A two-dimensional acceptor with heavy–light hole mixing

In effective atomic units H = ½p² + 0.3[(p_x² − p_y²)σ_x + 2p_xp_yσ_y] − 1/r, with Pauli matrices σ for the two hole subbands. Enclose E, the lowest level with F_z = L_z + σ_z = 3, in the 2D continuum.

Bounds are rounded outwards (lower ones down, upper ones up), and each ε up to which W ≥ 0 is proved is rounded down. Gaps and percentages come from the printed numbers.

The bands' inverse masses are 0.4 and 1.6. The kinetic energy is ½p·Gp for a 4×4 matrix G, whose symmetric choice has eigenvalues −0.2, 1 (×2) and 2.2. The momenta commute, so 0.6iε_abσ_z can be added to G_ab for free, which makes them 0.4 (×3) and 2.8.

The kinetic energy is at least 0.2p², and the sector's lowest Coulomb level has n = 5/2, so E ≥ −1/(2·0.4·2.5²) ≥ −0.2000. From above, the trial function r² e^(−λr) with n, m, spin = 5/2, 2, ↑ has ⟨H⟩ = 0.5λ² − 0.4λ, and λ = 0.4 gives E ≤ −0.08.

To prove E ≥ ε, show that H − ε has no negative eigenvalue. For a share t of the kinetic energy, write H − ε = [t(p² + λ²)/2 − 1/r] + W. The bracket is diagonal in the Sturmians, which are Coulomb functions with the common exponent λ and ⟨1/r⟩ = 1. Its entries are tλn − 1, with n = radial nodes + |m| + ½, so only the first few are negative. W is a sum of squares ‖Xψ‖². Projecting each Xψ on a few Sturmians can only lower it, and leaves a finite matrix (Bazley–Fox).

Take t = 0.39, λ = 0.84 and ε = −0.1376, so that W = ½p·(G − 0.39)p + 0.000008. Drop the last term, which is positive. Let c₁ to c₈ be ψ's coefficients on (n, m, spin) = (5/2, 2, ↑), (7/2, 2, ↑), (9/2, 2, ↑), (9/2, 4, ↓), (11/2, 2, ↑), (11/2, 4, ↓), (13/2, 2, ↑), (13/2, 4, ↓). The bracket is nonnegative on all others, and on these it gives
  −0.181c₁² + 0.1466c₂² + 0.4742c₃² + 0.4742c₄² + 0.8018c₅² + 0.8018c₆² + 1.1294c₇² + 1.1294c₈².
Projected on n ≤ 11/2, the term in p·(G − t)p adds
  0.6329(c₁ + 0.4152c₂ − 0.08330c₃ − 1.311c₄ − 0.1555c₅ − 0.5343c₆ − 0.07997c₇ − 0.2172c₈)²
  + 0.7135(c₂ + 0.4213c₃ + 0.07831c₄ − 0.3746c₅ − 1.287c₆ − 0.1926c₇ − 0.5232c₈)²
  + 0.6543(c₃ + 0.1859c₄ + 0.008016c₅ + 0.002276c₆ − 0.4572c₇ − 1.242c₈)²
  + 0.03663(c₄ + 0.2552c₆ − 0.03496c₈)²
  + 0.01255(c₅ + (10√3/61)c₆ + (√2/2)c₇ + (10√15/61)c₈)²
  + 0.03189(c₆ + (√5/5)c₈)²
  + 0.004200(c₇)²
  + 0.02492(c₈)².
The sum has the diagonal 0.452, 0.969, 1.26, 1.63, 0.930, 2.20, 1.31, 2.40. Eliminating c₈ down to c₁ gives the pivots 2.40, 1.22, 2.06, 0.855, 1.55, 0.811, 0.422, 0.0099. With no negative pivots, E ≥ −0.1376.

Now every square is projected on n ≤ N + 1. The upper bound is Rayleigh–Ritz's on n ≤ N, with its own λ, and both are checked in interval arithmetic.
N | functions | λ | t | lower | upper | gap/binding | seconds, given λ
5/2 | 1 | 0.85 | 0.382 | −0.1385 | −0.080 | 0.43 | 0.05
7/2 | 2 | 0.8 | 0.398 | −0.1372 | −0.080 | 0.42 | 0.07
9/2 | 4 | 0.8 | 0.398 | −0.13550 | −0.13430 | 0.0089 | 0.05
13/2 | 8 | 0.8 | 0.398 | −0.135235 | −0.13502 | 0.0016 | 0.05
17/2 | 12 | 1.2 | 0.18 | −0.135188 | −0.1351610 | 2.0e-4 | 0.05
23/2 | 18 | 1.2 | 0.18 | −0.1351730 | −0.1351687 | 3.2e-5 | 0.05
31/2 | 26 | 1.5 | 0.12 | −0.13517071 | −0.13517026 | 3.3e-6 | 0.05
43/2 | 38 | 1.5 | 0.12 | −0.135170382 | −0.135170355 | 2.0e-7 | 0.06
The binding energy obeys 0.135170355 ≤ −E ≤ 0.135170382, and relative gaps use its lower end. The earlier lower bounds fall short of the best upper one by 48% (heaviest mass) and 1.8% (the worked projection).

At N = 23/2 and λ = 1.2, a small t leaves more Sturmians with tλn < 1, and a large t makes W ≥ 0 fail sooner:
t | 1/(tλ) | W ≥ 0 is proved up to ε = | lower
0.02 | 41.7 | −0.0144 | none found
0.04 | 20.8 | −0.0288 | none found
0.1 | 8.33 | −0.0720 | −0.1351740
0.18 | 4.63 | −0.1296 | −0.1351730
0.28 | 2.98 | −0.2016 | −0.2017

The best Ritz function's moments (uncertified), with the first trial's in brackets, are ⟨1/r⟩ ≈ 0.270 (0.160), ⟨r⟩ ≈ 4.57 (7.50), ⟨p²⟩ ≈ 0.612 (0.160) and ⟨σ_z⟩ ≈ 0.441 (1.00). The weights of abs(m) = 2 and 4 are 0.7206 and 0.2794.

Other levels, bounded the same way:
sector | level | lower | upper | level − E ≥ | ≤
F_z = 1 | 1 | −2.88438 | −2.88395 | −2.74921 | −2.74877
F_z = 2 | 1 | −0.34847 | −0.34845 | −0.21330 | −0.21327

Varying a factor on the mixing:
factor | binding at least | at most
0.3 | 0.08332 | 0.08333
0.6 | 0.09472 | 0.09473
0.9 | 0.12046 | 0.12047
1 | 0.13517 | 0.13518